Ground-state bootstrap of a loop of three Josephson junctions

Superconducting islands 1 and 2 and the ground, 0, are joined by the junctions 1–0, 1–2 (flux phase π) and 2–0. A junction of the default area, 1, has capacitance C and Josephson energy 2, in units of e²/2C. A further capacitance 2C joins 1–2. H = 4nᵀc⁻¹n + V, where c is the capacitance matrix in units of C, nⱼ = −i ∂/∂φⱼ counts Cooper pairs, with no cut-off, and
  V = −2 cos φ₁ − 2 cos φ₂ + 2 cos(φ₁ − φ₂).
Bound the ground energy E₀ on both sides.

Bounds, including derived ones, are rounded outwards (lower ones down, upper ones up). Gaps and growth factors come from the printed numbers.

Here c = [4, −3; −3, 4], so the charging energy is (16n₁² + 24n₁n₂ + 16n₂²)/7. The ground state is invariant under (φ₁, φ₂) → (−φ₁, −φ₂) and (φ₁, φ₂) → (φ₂, φ₁). For an angle θ, write i[H, θ] = 2κm with [θ, m] = i, and V′ = i[m, V]. The stationarity of m sin tθ is the recursion 2κt⟨m cos tθ m⟩ = ⟨V′ sin tθ⟩ − ½κt³⟨cos tθ⟩. For instance, at t = 1:
  θ = φ₁: κ = 16/7, m = n₁ + 0.75n₂, V′ = 2 sin φ₁ + 1.5 sin φ₂ − 0.5 sin(φ₁ − φ₂)
    ⟨m cos θ m⟩ = (28 − 32⟨cos φ₁⟩ − 7⟨cos φ₂⟩ − 28⟨cos 2φ₁⟩ − 21⟨cos(φ₁ + φ₂)⟩ + 21⟨cos(φ₁ − φ₂)⟩ + 7⟨cos(2φ₁ − φ₂)⟩)/128
  θ = φ₁ − φ₂: κ = 8/7, m = 0.5n₁ − 0.5n₂, V′ = sin φ₁ − sin φ₂ − 2 sin(φ₁ − φ₂)
    ⟨m cos θ m⟩ = (−14 + 7⟨cos φ₁⟩ + 7⟨cos φ₂⟩ − 8⟨cos(φ₁ − φ₂)⟩ − 7⟨cos(2φ₁ − φ₂)⟩ − 7⟨cos(φ₁ − 2φ₂)⟩ + 14⟨cos(2φ₁ − 2φ₂)⟩)/32

For a real periodic F, H is the local energy ε = (H exp F)/exp F plus a positive form in the operators ∂ⱼ − ∂ⱼF. Take
  F = 0.5 cos φ₁ + 0.5 cos φ₂ − 0.6 cos(φ₁ − φ₂)
  ∂₁F = −0.5 sin φ₁ + 0.6 sin(φ₁ − φ₂)
  ∂₂F = −0.5 sin φ₂ − 0.6 sin(φ₁ − φ₂)
  ε = (−136 − 120 cos φ₁ − 120 cos φ₂ + 50 cos 2φ₁ + 75 cos(φ₁ + φ₂) + 155 cos(φ₁ − φ₂) + 50 cos 2φ₂ − 30 cos(2φ₁ − φ₂) − 30 cos(φ₁ − 2φ₂) + 36 cos(2φ₁ − 2φ₂))/175
A sum of squares proves ε ≥ −1.63, so E₀ ≥ −1.63.

At level L, an operator O combines products of up to L of V's exponentials, and of up to L − 1 with one nⱼ. Every state has ⟨O†O⟩ ≥ 0, and the ground state is stationary and has ⟨O†[H, O]⟩ ≥ 0 too. The least and greatest ⟨H⟩ that they allow bound E₀, by exactly checked semidefinite duals. The gap is from the lower bound to the best trial energy, relative to the energy gained from V, −E₀ ≈ 1.36.

L | operators | lower, from ⟨O†O⟩ alone | lower | upper | gap | seconds
1 | 9 | −1.71 | −1.51 | none | 0.11 | 0.08
2 | 33 | −1.376 | −1.3617 | −0.62 | 0.0011 | 0.2
3 | 75 | −1.3615 | −1.3602009 | −0.80 | 2.9×10⁻⁶ | 1

Trial states give E₀ ≤ −0.88 (a product state) and E₀ ≤ −1.3601970 (all |nⱼ| ≤ 15). The bootstrap's upper bound can't pass about −1.02, the ground energy with n shifted by (0, 0.5), whose commutators are the same. With constraints left out at level 2:

restriction | lower | distance from the best trial energy grows by
no exponential multiplies an nⱼ | −1.384 | ×16
only multiples of one term's angle | −1.3650 | ×3.2
⟨O†[H, O]⟩ ≥ 0 only at level 1, stationarity kept | −1.375 | ×9.8
no new operator uses φ₁ or φ₂ | −1.415 | ×36
no new operator uses φ₁ − φ₂ | −1.390 | ×20

The constraints bound other means too. The last two columns are uncertified.

mean of | certified at level 2, with ⟨H⟩ ≤ the trial energy | an optimum of ⟨O†O⟩ ≥ 0 at level 1 | product state
cos φ₁ | [0.193, 0.213] | 0.30 | 0.42
cos(φ₁ − φ₂) | [−0.548, −0.506] | −0.50 | 0.18
n₁² | [0.266, 0.295] | 0.22 | 0.097
n₁n₂ | [−0.244, −0.210] | −0.15 | 0 within 10⁻⁴

O = −0.3 sin φ₁ + 0.3 sin φ₂ − sin(φ₁ − φ₂) has zero mean, ⟨O[H, O]⟩ ≤ 0.908 and ⟨O²⟩ ≥ 0.83, so E₁ − E₀ ≤ 1.094 (diagonalization gives 0.979). With a flux phase of 0 on junction 1–2 instead, level 2 and a trial state put E₀ in [−2.9567, −2.9504], lower by at least 1.59. With a flux phase of π/2 on junction 1–2 instead, level 2 and a trial state put E₀ in [−2.4029, −2.3985], lower by at least 1.03. The harmonic approximation min V + ½Σω, with min V ≈ −3 and ω ≈ 1.85, 2.83, gives −0.66, which is provably too high.